Raising a lower bound a few operators at a time: 5 electrons in 4 orbitals of F···H···OOH with H1 1.16 Å from F and 1.19 Å from O3

The reacting complex F···H···OOH, with H1 1.16 Å from F and 1.19 Å from O3, in a straight line. We keep 5 electrons in 4 localized ROHF/cc-pVDZ orbitals of the doublet, and freeze the other 22. Filled in the mean field: 1 = s(O3), 2 = σ(H1–F). Half filled: 3 = p(O3). Empty: 4 = σ*(H1–F).

Let a_p and b_p remove an up and a down electron from orbital p, and E_pq = a_p†a_q + b_p†b_q. Then H = Σ h_pq E_pq + ½ Σ (pq|rs) (E_pq E_rs − δ_qr E_ps) is defined by these rounded integrals, with h_pq = h_qp and (pq|rs) = (qp|rs) = (rs|pq). Any others are set to zero. That can drop small repulsion integrals, apart from their mean field, which we add to h. With that and the rounding, this H is only a model of the active space. Energies are in millihartree.
h11 = −3403, h22 = −2629, h33 = −2617, h44 = −1859, h12 = −74, h14 = 126, h24 = −48
(11|11) = 844, (11|22) = 302, (11|33) = 746, (11|44) = 473, (22|22) = 911, (22|33) = 268, (22|44) = 636, (33|33) = 773, (33|44) = 412, (44|44) = 651
(12|12) = 4, (13|13) = 136, (14|14) = 48, (24|24) = 152, (34|34) = 12
(11|14) = −112, (11|24) = 74, (22|12) = −20, (22|14) = 44, (22|24) = −154, (33|14) = −96, (33|24) = 60, (44|12) = 2, (44|14) = 11, (44|24) = 20
(12|14) = 5, (12|24) = 20, (13|23) = −2, (13|34) = −27, (14|24) = −6, (23|34) = 2

E₀ is the lowest energy of this finite-basis H for 5 electrons with total spin 1/2. ⟨H⟩ is linear in the moments γ_pq = ⟨E_pq⟩ and Γ(pq|rs) = ⟨E_pq E_rs⟩ − δ_qr γ_ps, the spin-free one- and two-electron reduced density matrices (RDMs). As H is real, we can take the state to be real, with γ_pq = γ_qp and Γ(pq|rs) = Γ(rs|pq) = Γ(qp|sr). Minimizing ⟨H⟩ over all values of the moments that meet a chosen set of necessary conditions is a semidefinite program, and gives a lower bound (the variational 2-RDM method, or bootstrap).

Our operators are the excitations E_pq, the triplet excitations M_pq = √6 b_p†a_q, the singlet pairs S_pq = b_q a_p + b_p a_q, the triplet pairs T_pq = √6 a_q a_p, the hole pairs S† and T†, and c_p = √2 a_p and c†. The square roots only clear fractions. Averaging a state over all directions of its spin leaves γ and Γ unchanged, so we always do so, for trial states too. Then γ and Γ determine the averages of our operators' products. Normal ordering gives
⟨E_pq†E_rs⟩ = δ_pr γ_qs + Γ(qp|rs)
⟨M_pq†M_rs⟩ = 3δ_pr γ_qs − Γ(qp|rs) − 2Γ(qs|rp)
⟨S_pq†S_rs⟩ = Γ(pr|qs) + Γ(ps|qr)
⟨T_pq†T_rs⟩ = Γ(pr|qs) − Γ(ps|qr)
For holes, add 2δ_pq w_rs + 2δ_rs w_pq − δ_ps w_rq − δ_rq w_ps to each Γ(pq|rs), where w = δ − γ.

The N-representability conditions that we impose are:
- Sum rules, two for the number of electrons and one for the total spin: R = Σ γ_pp − 5, R_pq = Σ_r Γ(pq|rr) − 4γ_pq and V = Σ Γ(pq|qp) + 4 are zero.
- Box bounds: 0 ≤ γ_pp ≤ 2, 0 ≤ Γ(pp|qq) ≤ 4, and any other γ is within ±1 and Γ within ±2.
- ⟨A†A⟩ ≥ 0 for each single operator A above.
- The square O†O has ⟨O†O⟩ ≥ 0 for every real combination O of the operators in a chosen basis, so that their moment matrix ⟨A†B⟩ is positive semidefinite. It has a block for each type of operator, and the constant 1 counts as type E. Complete blocks give the P (S, T), Q (S†, T†) and G (E, M) conditions.

This H is small enough to diagonalize, so we do that first. To make a trial state, we take the main kets of the exact lowest state, and optimize and round their amplitudes. This trial state, which we don't normalize, gives an upper bound. In its kets, pq creates the singlet pair a_p†b_q† + a_q†b_p†, pp creates a_p†b_p†, and a lone p creates a_p†.
ψ = 500|11 22 3⟩ − 36|11 44 3⟩ − 7|22 44 3⟩ + 6|11 24 3⟩ − 5|22 34 1⟩ + 4|13 22 4⟩ − 3|12 44 3⟩
Its energy is U ≈ −9846.492, and its correlation energy, counted from its first ket, is 12.5. The orbitals hold 2.00, 1.99, 1.00 and 0.01 electrons. By the gap we mean U minus the lower bound, and by a gain or loss a rise or fall of the lower bound. We also solve with complete blocks beforehand, and use that bound and E₀ to judge our progress and decide when to stop.

We start with an empty basis. The bound is then −13458.

At each step we look for single operators or small groups that would rule out the current minimizer, and shortlist them, mainly by cheap estimates that use ψ. We try each candidate by solving again, and keep the one that raises the bound most per operator. Those that we show or work through are picked afterwards: the winner, and a sample that favours large gains and violations. Choices are made before rounding, and ties or very near ties are broken arbitrarily. Gains, losses and computed bounds follow from the rounded gaps, so a very small gain or loss shows as zero. Moments, matrix entries, weights and other diagnostics are each rounded from unrounded values, so they can disagree in the last digits, or show as zero when small. Numbers are computed in floating point unless they are called proved. Proved bounds are rounded outwards, and the windows between them come from the printed numbers, as do percentages. By the minimizer we mean the optimal moments, taken near their analytic centre if they aren't unique.

The dual solution is a certificate: it writes ⟨H⟩ as the bound plus nonnegative terms, such as weighted squares. A term's slack is its value in ψ, so the slacks add up to the gap and show where the bound, or ψ, falls short. In a tight certificate, an operator's square can therefore have a large weight only if the operator nearly annihilates ψ. A certificate's split into squares isn't unique, so squares that we quote in different places can come from different splits.

Step 1. The gap is 3612. We try 22 candidates, and show 8.
(a) The minimizer has Γ(22|24) = 2 (0.02 in ψ; coefficient −308 in ⟨H⟩, counting every term with this moment), γ24 = −1 (0.02 in ψ; coefficient −96 in ⟨H⟩), γ22 = 2, γ44 = 0, Γ(22|22) = 2, Γ(22|44) = 0 and Γ(24|42) = 0. For O = M22 + M24,
⟨O†O⟩ = [3γ22 − 3Γ(22|22)] + [3γ44 − 2Γ(22|44) − Γ(24|42)] + 2[3γ24 − 3Γ(22|24)] = 0.00 + 0.00 − 18.00 = −18.00, against less than 0.1 in ψ.
Adding M22 and M24 would constrain Γ(22|24) and γ24, whose box-bound terms have slack 671 + 31 = 702. They gain 891.
(b) The minimizer has Γ(11|12) = 2 (0.00 in ψ; coefficient 0 in ⟨H⟩) and Γ(14|22) = −2 (0.00 in ψ; coefficient 88 in ⟨H⟩). For A = M11, B = M21 and C = M24,
⟨A†A⟩ = 3γ11 − 3Γ(11|11) = 0
⟨A†B⟩ = −3Γ(11|12) = −6, ⟨B†B⟩ = 3γ11 − 2Γ(11|22) − Γ(12|21) = 0
⟨A†C⟩ = −Γ(11|24) − 2Γ(12|41) = 6, ⟨B†C⟩ = 3γ14 − Γ(12|24) − 2Γ(14|22) = 6, ⟨C†C⟩ = 3γ44 − 2Γ(22|44) − Γ(24|42) = 0
So O = A + B − C has ⟨O†O⟩ = −36, against 0.1 in ψ.
Adding M11, M21 and M24 would constrain Γ(14|22), Γ(11|24), Γ(12|24), Γ(12|41) and Γ(11|12), whose box-bound terms have slack 303 + 238 + 80 + 20 + 5 = 646. They gain 440.
(c) For O = S22† − S24†,
⟨O†O⟩ = [4 − 4γ22 + 2Γ(22|22)] + [2 − γ22 − γ44 + Γ(22|44) + Γ(24|42)] − 2[2Γ(22|24) − 2γ24] = 0.00 + 0.00 − 12.00 = −12.00, against less than 0.1 in ψ.
Adding S22† and S24† would constrain Γ(22|24) and γ24, whose box-bound terms have slack 671 + 31 = 702. They gain 891.
Gains from other candidates: M12, M24 and M33 → 104; M21 and M24 → 402; S22 and S24 → 643; S11† and S33† → 272; T14† and T24† → 52.
We keep M22 and M24. Since M24 puts an electron into the nearly full σ(H1–F), it nearly annihilates ψ, and its square averages to only 0.031 there. The new certificate has M24 in the square of M24 + 0.86 M22, with weight 86.

Step 2. The gap is 2721. We try 22 candidates, and show 11.
Terms with most slack, taking at most one from each block: 161(2 − Γ(11|14)) has 322; 151(2 + Γ(14|22)) has 303.
(a) The minimizer has Γ(14|33) = 2 (0.00 in ψ; coefficient −192 in ⟨H⟩), Γ(13|34) = 2 (0.03 in ψ; coefficient −54 in ⟨H⟩), Γ(11|33) = 2, Γ(13|31) = −1, Γ(33|44) = 0 and Γ(34|43) = 0. For O = S34 − 0.9 S13,
⟨O†O⟩ = [Γ(33|44) + Γ(34|43)] + 0.81[Γ(11|33) + Γ(13|31)] − 1.8[Γ(13|34) + Γ(14|33)] = 0.00 + 0.81 − 7.20 = −6.39, against 0.77 in ψ.
Adding S13 and S34 would constrain Γ(14|33) and Γ(13|34), whose box-bound terms have slack 258 + 107 = 365. They gain 213.
(b) The minimizer has Γ(12|24) = −2 (0.00 in ψ; coefficient 40 in ⟨H⟩), Γ(14|22) = −2 (0.00 in ψ; coefficient 88 in ⟨H⟩), γ11 = 2, γ22 = 2, Γ(11|44) = 0, Γ(14|41) = 0 and Γ(22|22) = 2. For O = M22 − 0.6 M41,
⟨O†O⟩ = [3γ22 − 3Γ(22|22)] + 0.36[3γ11 − 2Γ(11|44) − Γ(14|41)] + 1.2[2Γ(12|24) + Γ(14|22)] = 0.00 + 2.16 − 7.20 = −5.04, against 2.1 in ψ.
Adding M41 would constrain Γ(14|22), Γ(12|24) and Γ(14|24), whose box-bound terms have slack 303 + 80 + 24 = 407. It gains 138.
(c) The minimizer has Γ(12|22) = 2 (0.00 in ψ; coefficient −40 in ⟨H⟩), Γ(11|22) = 4 and Γ(12|21) = −2. For O = M12 + M22,
⟨O†O⟩ = [3γ22 − 2Γ(11|22) − Γ(12|21)] + [3γ22 − 3Γ(22|22)] − 6Γ(12|22) = 0.00 + 0.00 − 12.00 = −12.00, against less than 0.1 in ψ.
Adding M12 would constrain Γ(12|22) and Γ(12|42), whose box-bound terms have slack 85 + 80 = 165. It gains 168.
Gains from other candidates: M12 and M14 → 407; M12, M14 and M41 → 546; M21 → 446; M21 and M41 → 518; S12 and S24 → 159; S11† and S14† → 429; S11†, S14† and S33† → 809; T14† and T24† → 52.
We keep M21, which moves an electron from s(O3) to σ(H1–F) and flips its spin. Since M21 puts an electron into the nearly full σ(H1–F), it nearly annihilates ψ, and its square averages to only 0.032 there. The new certificate has M21 in the square of M21 − 0.97 M24 + 0.12 M22, with weight 63.

In tables, O combines the new operators, and perhaps some already in the basis, so that its square has a negative average at the minimizer.

Step 3. The gap is 2275. We try 22 candidates, and show 10.
The off-diagonal moments that lower the minimizer's energy most, relative to ψ, are Γ(11|14) = 2 (0.00 in ψ; coefficient −224 in ⟨H⟩), Γ(14|33) = 2 (0.00 in ψ; coefficient −192 in ⟨H⟩) and Γ(11|24) = −2 (0.04 in ψ; coefficient 148 in ⟨H⟩).
The minimizer has Γ(13|23) = 2 (0.00 in ψ; coefficient −4 in ⟨H⟩) and Γ(13|43) = 2 (0.00 in ψ; coefficient −54 in ⟨H⟩). For A = S12†, B = S14† and C = S33†,
⟨A†A⟩ = 2 − γ11 − γ22 + Γ(11|22) + Γ(12|21) = 0
⟨A†B⟩ = −γ24 + Γ(11|24) + Γ(12|41) = −4.67, ⟨B†B⟩ = 2 − γ11 − γ44 + Γ(11|44) + Γ(14|41) = 0
⟨A†C⟩ = 2Γ(13|23) = 4, ⟨B†C⟩ = 2Γ(13|43) = 4, ⟨C†C⟩ = 4 − 4γ33 + 2Γ(33|33) = 0
So O = A + B − 0.9C has ⟨O†O⟩ = −24, against less than 0.1 in ψ.
Adding S12†, S14† and S33† would constrain Γ(13|43), Γ(11|24), Γ(12|41) and Γ(13|23), whose box-bound terms have slack 108 + 27 + 20 + 8 = 163. They gain 169.
Other candidates:
add | O | ⟨O†O⟩ | in ψ | gain
E13, E31 | E13 + 0.8 E31 | −2.6 | 0.64 | 265
M11 | M11 + M21 | −12 | <0.1 | 38
M12 | M12 − M21 | −12 | <0.1 | 272
M14, M44 | M14 − 0.8 M21 − 0.8 M44 | −23 | <0.1 | 753
M41 | M21 − 0.6 M41 | −5.0 | 2.3 | 72
S14, S44 | S14 + S44 | −8.0 | 0.03 | 244
S11†, S33† | S11† + S33† | −8.0 | <0.01 | 272
S14†, S44† | S14† + 0.7 S44† | −4.8 | 1.9 | 361
S22†, S44† | S22† + 0.6 S44† | −3.4 | 1.1 | 282
We keep M14 and M44.

Step 4. The gap is 1522. We try 22 candidates, and show 8.
Terms with most slack: 152(2 + Γ(24|24)) has 282; 136(2 + Γ(13|13)) has 272; 188(1 − γ12) has 188.
Off the diagonal, the energy is lowered most by Γ(11|14) = 2 (0.00 in ψ; coefficient −224 in ⟨H⟩), Γ(22|24) = 1.27 (0.02 in ψ; coefficient −308 in ⟨H⟩) and Γ(11|24) = −2 (0.04 in ψ; coefficient 148 in ⟨H⟩).
The minimizer has Γ(13|13) = −2 (0.00 in ψ; coefficient 136 in ⟨H⟩), γ11 = 1.99, γ33 = 1.01, Γ(11|11) = 1.98 and Γ(33|33) = 0.02. For O = S11† + S33†,
⟨O†O⟩ = [4 − 4γ11 + 2Γ(11|11)] + [4 − 4γ33 + 2Γ(33|33)] + 4Γ(13|13) = 0.00 + 0.00 − 8.00 = −8.00, against less than 0.01 in ψ.
Adding S11† and S33† would constrain Γ(13|13), whose box-bound term has slack 272. They gain 272.
Other candidates:
add | O | ⟨O†O⟩ | in ψ | gain
E13, E31 | E13 + 0.8 E31 | −2.6 | 0.64 | 253
M11 | M11 + M14 | −12 | <0.1 | 110
M12 | M12 − M14 | −14 | <0.1 | 493
M41 | M41 + 0.9 M24 − 0.8 M21 | −17 | 6.1 | 163
M42 | M14 + 0.8 M42 | −8.0 | 3.8 | 263
S14†, S22† | S14† + S22† | −8.0 | 0.02 | 80
T14†, T24† | T14† + 0.9 T24† | −6.0 | <0.01 | 226
We keep M12, which moves an electron from σ(H1–F) to s(O3) and flips its spin. The new certificate has M12 in the square of M12 + 0.2 M22 + 0.14 M44 − 0.04 M24 + …, with weight 157, and its cross terms with M12 supply all of the coefficient 40 of Γ(12|42) in ⟨H⟩.

Step 5. The gap is 1029. We try 22 candidates, and show 10.
Off the diagonal, the energy is lowered most by Γ(11|14) = 2 (0.00 in ψ; coefficient −224 in ⟨H⟩), Γ(24|24) = −2 (−0.14 in ψ; coefficient 152 in ⟨H⟩) and Γ(13|13) = −2 (0.00 in ψ; coefficient 136 in ⟨H⟩).
The minimizer has Γ(13|32) = 2 (0.00 in ψ; coefficient −4 in ⟨H⟩), γ22 = 2, γ33 = 1, Γ(11|22) = 4, Γ(12|21) = −2, Γ(12|33) = 0 and Γ(33|33) = 0. For O = M12 + 0.7 M33,
⟨O†O⟩ = [3γ22 − 2Γ(11|22) − Γ(12|21)] + 0.49[3γ33 − 3Γ(33|33)] − 1.4[Γ(12|33) + 2Γ(13|32)] = 0.00 + 1.47 − 5.60 = −4.13, against 1.5 in ψ.
Adding M33 would constrain Γ(13|34), Γ(13|32), Γ(23|34), Γ(14|33) and Γ(24|33), whose box-bound terms have slack 107 + 8 + 8 + 4 + 3 = 130. It gains 60.
Other candidates:
add | O | ⟨O†O⟩ | in ψ | gain
E13, E31 | E13 + 0.8 E31 | −2.6 | 0.64 | 254
E13, E34 | E13 − E34 | −4.0 | 0.01 | 108
M11 | M11 + M14 | −12 | <0.1 | 43
M42 | M14 + 0.6 M42 | −5.0 | 2.1 | 299
S11, S14, S33 | S14 − S33 − 0.7 S11 | −17 | 2.0 | 373
S11, S33 | S33 + 0.6 S11 | −3.4 | 1.4 | 205
S22, S44 | S44 + 0.6 S22 | −3.4 | 1.1 | 211
S11†, S14†, S33† | S11† − S14† + S33† | −24 | <0.1 | 416
S14†, S33† | S14† − S33† | −8.0 | <0.01 | 108
We keep M42, which moves an electron from σ(H1–F) to σ*(H1–F) and flips its spin. The new certificate has M42 in the square of M24 − 0.58 M21 + 0.23 M44 − 0.2 M42 + …, with weight 126, and its cross terms with M42 supply all of the coefficient 152 of Γ(24|24) in ⟨H⟩.

Step 6. The gap is 730. We try 22 candidates, and show 7.
Terms with most slack: 136(2 + Γ(13|13)) has 272; 54(2 − Γ(13|43)) has 108; 54(2 − Γ(13|34)) has 107.
(a) The minimizer has Γ(13|13) = −2 (0.00 in ψ; coefficient 136 in ⟨H⟩), Γ(13|43) = 2 (0.00 in ψ; coefficient −54 in ⟨H⟩), Γ(13|34) = 2 (0.03 in ψ; coefficient −54 in ⟨H⟩), γ11 = 1.90, γ14 = 0.51, γ33 = 1.10, γ44 = 0.86, Γ(13|31) = −1 and Γ(34|43) = −0.10. For O = E13 + E31 − E34,
⟨O†O⟩ = [γ33 + Γ(13|31)] + [γ11 + Γ(13|31)] + [γ44 + Γ(34|43)] + 2Γ(13|13) − 2Γ(13|43) − 2[γ14 + Γ(13|34)] = 0.10 + 0.90 + 0.76 − 4.00 − 4.00 − 5.02 = −11.26, against 1.0 in ψ.
Adding E13, E31 and E34 would constrain Γ(13|13), Γ(13|43) and Γ(13|34), whose box-bound terms have slack 272 + 108 + 107 = 487. They gain 430.
(b) The minimizer has Γ(11|11) = 1.80 and Γ(33|33) = 0.20. For O = S11† + S33†,
⟨O†O⟩ = [4 − 4γ11 + 2Γ(11|11)] + [4 − 4γ33 + 2Γ(33|33)] + 4Γ(13|13) = 0.00 + 0.00 − 8.00 = −8.00, against less than 0.01 in ψ.
Adding S11† and S33† would constrain Γ(13|13), whose box-bound term has slack 272. They gain 272.
Gains from other candidates: M11 → 75; M13 and M32 → 8; M13 and M34 → 95; M41 → 99; S11, S14 and S33 → 343.
We keep E13, E31 and E34.

Step 7. The gap is 300. We try 23 candidates, and show 10.
Slack in each block or other part of the certificate, leaving out any that rounds to zero: box bounds 222, single operators 5, E 54, M 19.
Terms with most slack: 48(2 + Γ(14|14)) has 95; 32(2 − Γ(11|14)) has 64; the square of E13 + 0.81 E31 − 0.4 E34 with weight 84 has 54.
add | O | ⟨O†O⟩ | in ψ | gain
E23 | E13 − E23 | −3.7 | 0.01 | 23
E43 | E34 + 0.9 E43 | −1.1 | 0.81 | 32
M11 | M11 + M14 | −10 | <0.1 | 72
M23, M31, M34 | M23 − 0.7 M34 + 0.6 M31 | −14 | 1.1 | 14
M23, M34, M43 | M34 − 0.7 M23 − 0.6 M43 | −13 | 1.1 | 27
M33 | M33 + 0.9 M21 − 0.9 M24 | −9.4 | 3.1 | 16
M41 | M14 − 0.8 M41 | −7.0 | 3.7 | 95
S11, S14 | S14 − 0.7 S11 | −3.3 | 2.0 | 39
S33, S44 | S33 + 0.8 S44 | −5.4 | 0.01 | 23
S11†, S14† | S11† − S14† | −6.9 | <0.01 | 52
We keep M41, which moves an electron from s(O3) to σ*(H1–F) and flips its spin. The new certificate has M41 in the square of M12 + 0.82 M14 + 0.68 M22 − 0.17 M41 + …, with weight 56, and its cross terms with M41 supply all of the coefficient 48 of Γ(14|14) in ⟨H⟩.

Step 8. The gap is 204.5. We try 22 candidates, and show 10.
Terms with most slack: 32(2 − Γ(11|14)) has 64; the square of E13 + 0.72 E31 − 0.39 E34 with weight 95 has 48.
(a) The minimizer has Γ(34|34) = −2 (0.00 in ψ; coefficient 12 in ⟨H⟩), Γ(33|33) = 0 and Γ(44|44) = 0.48. For O = S33 + 0.9 S44,
⟨O†O⟩ = 2Γ(33|33) + 1.62Γ(44|44) + 3.6Γ(34|34) = 0.00 + 0.78 − 7.20 = −6.42, against 0.02 in ψ.
Adding S33 and S44 would constrain Γ(34|34), whose box-bound term has slack 24. They gain 23.3.
(b) The minimizer has Γ(13|13) = −0.34 (0.00 in ψ; coefficient 136 in ⟨H⟩), Γ(11|11) = 1.76 (2.00 in ψ), γ11 = 1.88 and γ33 = 1. For O = S11† + S33†,
⟨O†O⟩ = [4 − 4γ11 + 2Γ(11|11)] + [4 − 4γ33 + 2Γ(33|33)] + 4Γ(13|13) = 0.00 + 0.00 − 1.36 = −1.36, against less than 0.01 in ψ.
Adding S11† and S33† gains 25.1.
(c) The minimizer has Γ(11|14) = 2 (0.00 in ψ; coefficient −224 in ⟨H⟩), γ14 = 0.09, γ44 = 0.51, Γ(11|44) = 0.90 and Γ(14|41) = −0.51. For O = M11 + M14,
⟨O†O⟩ = [3γ11 − 3Γ(11|11)] + [3γ44 − 2Γ(11|44) − Γ(14|41)] + 2[3γ14 − 3Γ(11|14)] = 0.36 + 0.24 − 11.46 = −10.86, against less than 0.1 in ψ.
Adding M11 would constrain Γ(11|14) and Γ(12|41), whose box-bound terms have slack 64 + 8 = 72. It gains 70.6.
Gains from other candidates: E23 → 23.8; E32 → 22.3; E43 → 38.8; M23, M34 and M43 → 28.4; M33 → 14.1; S11 and S14 → 44.3; S11† and S14† → 59.5.
We keep M11, which flips the spin in s(O3).

Step 9. The gap is 133.9. We try 22 candidates, and show 11.
Slack by part: box bounds 56, single operators 5, E 51, M 22.
Terms with most slack: the square of E13 + 0.76 E31 − 0.39 E34 with weight 90 has 50; 12(2 + Γ(34|34)) has 24.
(a) The minimizer has Γ(23|43) = −2 (0.00 in ψ; coefficient 4 in ⟨H⟩), Γ(34|34) = −2 (0.00 in ψ; coefficient 12 in ⟨H⟩), Γ(22|44) = 0.32, Γ(24|42) = −0.20, Γ(24|44) = 0.00, Γ(33|33) = 0 and Γ(44|44) = 0.53. For O = S33 + 0.7 S24 + 0.6 S44,
⟨O†O⟩ = 2Γ(33|33) + 0.49[Γ(22|44) + Γ(24|42)] + 0.72Γ(44|44) + 2.8Γ(23|43) + 2.4Γ(34|34) + 1.68Γ(24|44) = 0.00 + 0.06 + 0.38 − 5.60 − 4.80 + 0.00 = −9.96, against less than 0.1 in ψ.
Adding S24, S33 and S44 would constrain Γ(34|34) and Γ(23|43), whose box-bound terms have slack 24 + 8 = 32. They gain 30.6.
(b) The minimizer has Γ(13|32) = 2 (0.00 in ψ; coefficient −4 in ⟨H⟩) and Γ(23|34) = −2 (−0.01 in ψ; coefficient 4 in ⟨H⟩). For A = E32, B = E31 and C = E34,
⟨A†A⟩ = γ22 + Γ(23|32) = 0.61
⟨A†B⟩ = γ12 + Γ(13|32) = 1.88, ⟨B†B⟩ = γ11 + Γ(13|31) = 1
⟨A†C⟩ = γ24 + Γ(23|34) = −1.92, ⟨B†C⟩ = γ14 + Γ(13|34) = 1.02, ⟨C†C⟩ = γ44 + Γ(34|43) = 1.04
So O = A − 0.8B + 0.8C has ⟨O†O⟩ = −5.5, against 1.6 in ψ.
Adding E32 would constrain Γ(13|32), Γ(13|23) and Γ(23|34), whose box-bound terms have slack 8 + 8 + 8 = 24. It gains 22.0.
(c) For O = S33 + 0.9 S44,
⟨O†O⟩ = 2Γ(33|33) + 1.62Γ(44|44) + 3.6Γ(34|34) = 0.00 + 0.86 − 7.20 = −6.34, against 0.02 in ψ.
Adding S33 and S44 would constrain Γ(34|34), whose box-bound term has slack 24. They gain 22.6.
Gains from other candidates: E23 → 23.6; M23 and M34 → 7.5; M33 → 53.4; M34 and M43 → 20.6; S11† and S33† → 24.7; S13† and S34† → 45.0; S22† and S24† → 43.4; S33† and S44† → 23.9.
We keep M33, which flips the spin in p(O3). The new certificate has M33 in the square of M14 + 0.39 M22 + 0.29 M21 + 0.21 M33 + …, with weight 50.

Step 10. The gap is 80.5. We try 22 candidates, and show 11.
Slack by part: box bounds 40, single operators 5, E 20, M 16.
(a) The minimizer has Γ(34|34) = −2 (0.00 in ψ; coefficient 12 in ⟨H⟩). For A = S33† and B = S44†,
⟨A†A⟩ = 4 − 4γ33 + 2Γ(33|33) = 0
⟨A†B⟩ = 2Γ(34|34) = −4, ⟨B†B⟩ = 4 − 4γ44 + 2Γ(44|44) = 3.23
So O = A + 0.7B has ⟨O†O⟩ = −4.0, against 1.9 in ψ.
Adding S33† and S44† would constrain Γ(34|34), whose box-bound term has slack 24. They gain 23.9.
(b) The minimizer has Γ(23|43) = −2 (0.00 in ψ; coefficient 4 in ⟨H⟩), γ33 = 1.04, γ44 = 0.31, Γ(23|32) = −0.85 and Γ(34|43) = 0.18. For O = E23 + 0.9 E34,
⟨O†O⟩ = [γ33 + Γ(23|32)] + 0.81[γ44 + Γ(34|43)] + 1.8Γ(23|43) = 0.19 + 0.40 − 3.60 = −3.01, against 0.01 in ψ.
Adding E23 would constrain Γ(13|23) and Γ(23|43), whose box-bound terms have slack 8 + 8 = 16. It gains 15.3.
(c) The minimizer has Γ(34|34) = −2 (0.00 in ψ; coefficient 12 in ⟨H⟩) and Γ(33|44) = 0.28. For O = M34 − 0.8 M43,
⟨O†O⟩ = [3γ44 − 2Γ(33|44) − Γ(34|43)] + 0.64[3γ33 − 2Γ(33|44) − Γ(34|43)] + 4.8Γ(34|34) = 0.19 + 1.52 − 9.60 = −7.89, against 1.9 in ψ.
Adding M34 and M43 would constrain Γ(34|34), whose box-bound term has slack 24. They gain 20.6, though neither helps alone.
Gains from other candidates: E32 → 8.0; E32 and E43 → 28.9; E43 → 14.0; M23 and M34 → 7.8; M23, M34 and M43 → 28.4; S33 and S44 → 22.0; S11† and S33† → 24.7; S12† and S33† → 8.0.
We keep E23, which moves an electron from p(O3) to σ(H1–F).

Step 11. The gap is 65.2. We try 22 candidates, and show 10.
Terms with most slack: 12(2 + Γ(34|34)) has 24; the square of E13 + 0.31 E31 − 0.12 E34 − 0.03 E23 with weight 220 has 21.
(a) The minimizer has Γ(13|13) = −0.30 (0.00 in ψ; coefficient 136 in ⟨H⟩) and Γ(11|11) = 1.80 (2.00 in ψ). For A = S11† and B = S33†,
⟨A†A⟩ = 4 − 4γ11 + 2Γ(11|11) = 0
⟨A†B⟩ = 2Γ(13|13) = −0.61, ⟨B†B⟩ = 4 − 4γ33 + 2Γ(33|33) = 0
So O = A + B has ⟨O†O⟩ = −1.2, against less than 0.01 in ψ.
Adding S11† and S33† gains 25.2.
(b) The minimizer has Γ(34|34) = −2 (0.00 in ψ; coefficient 12 in ⟨H⟩), γ33 = 1.05, γ44 = 0.35, Γ(33|44) = 0.30 and Γ(34|43) = 0.11. For O = M34 − 0.8 M43,
⟨O†O⟩ = [3γ44 − 2Γ(33|44) − Γ(34|43)] + 0.64[3γ33 − 2Γ(33|44) − Γ(34|43)] + 4.8Γ(34|34) = 0.34 + 1.56 − 9.60 = −7.70, against 1.9 in ψ.
Adding M34 and M43 gains 20.0, though neither helps alone.
(c) For O = E34 + 0.8 E43,
⟨O†O⟩ = [γ44 + Γ(34|43)] + 0.64[γ33 + Γ(34|43)] + 1.6Γ(34|34) = 0.46 + 0.74 − 3.20 = −2.00, against 0.64 in ψ.
Adding E43 gains 15.1.
Gains from other candidates: S22 and S24 → 1.3; S24 and S33 → 0.7; S33 and S44 → 21.7; S11† and S24† → 3.0; S22† and S24† → 17.9; S22† and S44† → 16.4; S33† and S44† → 23.9.
We keep E43, which moves an electron from p(O3) to σ*(H1–F).

Steps 12 to 16, showing only what we keep:
step | gap | add | O | ⟨O†O⟩ | in ψ | gain
12 | 50.1 | S11†, S33† | S11† + S33† | −1.3 | <0.01 | 30.7
13 | 19.39 | S44† | S33† + 0.3 S44† | −0.41 | 0.36 | 4.90
14 | 14.49 | S22† | S22† + 0.2 S44† | −0.10 | 0.065 | 10.82
15 | 3.67 | S24† | S24† − S33† | −0.043 | 0.0006 | 0.69
16 | 2.980 | S12† | S12† − S33† | −0.25 | <0.001 | 0.671

With 21 operators added, the bound is −9848.801 and the gap is 2.309. We stop here to keep the program small.

If a square averages to −v at the minimizer, forcing it up to zero should raise the bound by about kv²/2, where k is its stiffness. A new operator often gains more than that, since it allows other squares too. One extra solve gives the stiffness of every square: 1/k = gᵀ(∇²Φ)⁻¹g, where g is the gradient of that average with respect to the independent moments, and Φ = −μ Σ log det is the interior-point solver's barrier, summed over the blocks and scalar inequalities, at the central path's point with μ = gap/200. These estimates can be a poor guide, so we leave them out at steps where box bounds account for much of the gap, and out of a step's table, or its set of worked examples, if that has an estimate far above the gap.

To judge what completing one block would gain, we can add up kv²/2 over the negative eigenvectors that it would have at the last minimizer:
block | lowest eigenvalue | Σ kv²/2 | gain
E | −0.0026 | 0.26 | 0.421
M | −0.000050 | <0.001 | 0.000
S | −0.018 | 0.025 | 0.140
S† | −0.0048 | 0.73 | 1.226
T | 0.0007 | 0 | 0.000
T† | −0.0045 | 0.37 | 0.816
Completing every block, which gives all of P, Q and G, would leave a gap of 0.645. Adding the T1 and T2 conditions as well, ⟨O†O + OO†⟩ ≥ 0 for every cubic O, would leave 0.037.

To see which of the first 15 choices still matter, we take each out of the final basis in turn:
operators | gain when added | loss if removed now
M22, M24 | 891 | 225.4
M21 | 446 | 0.83
M14, M44 | 753 | 491
M12 | 493 | 14.06
M42 | 299 | 3.03
E13, E31, E34 | 430 | 108.3
M41 | 95 | 0.81
M11 | 70.6 | 17.28
M33 | 53.4 | 1.33
E23 | 15.3 | 0.048
E43 | 15.1 | 0.335
S11†, S33† | 30.7 | 13.86
S44† | 4.90 | 5.68
S22† | 10.82 | 6.75
S24† | 0.69 | 0.91

Every eigenstate is also stationary, with ⟨[H, E_pq]⟩ = 0, which is linear in the same moments.
This is what the most violated of these conditions would have gained at step 7, where the gap was 300 and our choice gained 95:
condition | value at the minimizer | gain
⟨[H, E12]⟩ = 0 | 56 | 0
⟨[H, E14]⟩ = 0 | 647 | 37
⟨[H, E24]⟩ = 0 | 172 | 1
Imposing them for all p and q gains 48 at that step, 0.137 with the final basis, and 0.000 with complete blocks.

For a proof in whole numbers, we take the conditions that we chose, and leave out operators or split blocks wherever that loses little. We then search for whole numbers near their sum-of-squares certificate for 40⟨H⟩, by lattice reduction and simulated annealing, having found nothing good enough for 10⟨H⟩ or 20⟨H⟩. Each Gram matrix Z below is given by its lower triangle. It is positive semidefinite, since in Gaussian elimination every pivot is positive, and so Σ Z_AB ⟨A†B⟩ ≥ 0.

E13: 5420
E23: −160 564
E34: −1073 54 240
E43: −389 16 78 28
E31: 96 −4 −21 −7 2
Pivots: 5420, 559, 27, 0.02, 0.07

M24: 8105
M14: −155 6566
M12: −420 −329 3409
M22: 2568 2714 1310 2962
M44: 633 −1333 239 −262 1224
M21: −1879 −366 1268 −270 −39 869
M11: 65 326 −139 −26 −337 −35 176
M42: −598 113 87 −114 −73 153 −1 47
M33: −40 342 −25 126 −68 −15 16 8 18
M41: 43 −130 10 −41 18 1 −1 −5 −7 3
Pivots: 8105, 6563, 3370, 240, 896, 5.3, 3.1, 0.02, 0.01, 0.0007

S24†: 13244
S22†: −583 7945
S33†: 13 0 7901
S11†: −434 1942 1312 4936
S12†: 4354 1180 −38 −241 1788
S44†: 56 623 81 285 114 54
Pivots: 13244, 7919, 7901, 4237, 76, 0.05

Single squares, with |O|² = O†O: 2602|E12|² + 7201|S14†|² + 11361|S13†|² + 11219|T13†|²
Sum rules: −35220 R + 7566 R11 − 80 R12 − 7010 R14 + 11246 R22 + 4736 R24 − 274 R33 + 16601 R44 − 30 V
Subtract the averages of all these from 40⟨H⟩. For example, these coefficients of 40⟨H⟩ split as follows:
Γ(11|24): 5920 = 1184 (M) + 4736 (sum rules)
Γ(12|21): 160 = 2602 (single squares) − 4174 (M) + 1788 (S†) − 60 (sum rules) + 4 (remainder)
Γ(13|31): 5440 = 142 (single squares) + 5422 (E) − 64 (M) − 60 (sum rules)
Γ(22|24): −12320 = −14724 (M) − 2332 (S†) + 4736 (sum rules)
Γ(24|24): 6080 = 3588 (M) + 2492 (S†)
Γ(24|33): 4800 = 64 (M) + 4736 (sum rules)
The remainder is −393826 − 31γ11 − 16Γ(11|22) + 16Γ(11|44) + 4Γ(12|21) − 2Γ(12|42) + 129Γ(22|44) + 16Γ(33|33) + 17Γ(33|44) + 13Γ(44|44), which by the box bounds is at least −393964.
So E₀ ≥ −393964/40. The computed bound was −9848.801, so this shorter proof gives up 0.299.

With the trial state, we have proved −9849.100 ≤ E₀ ≤ −9846.492, a window of 2.608, or 21% of ψ's correlation energy. Our earlier diagonalization gave E₀ ≈ −9846.528, so the lower bound is off by 2.572 and the upper by 0.036.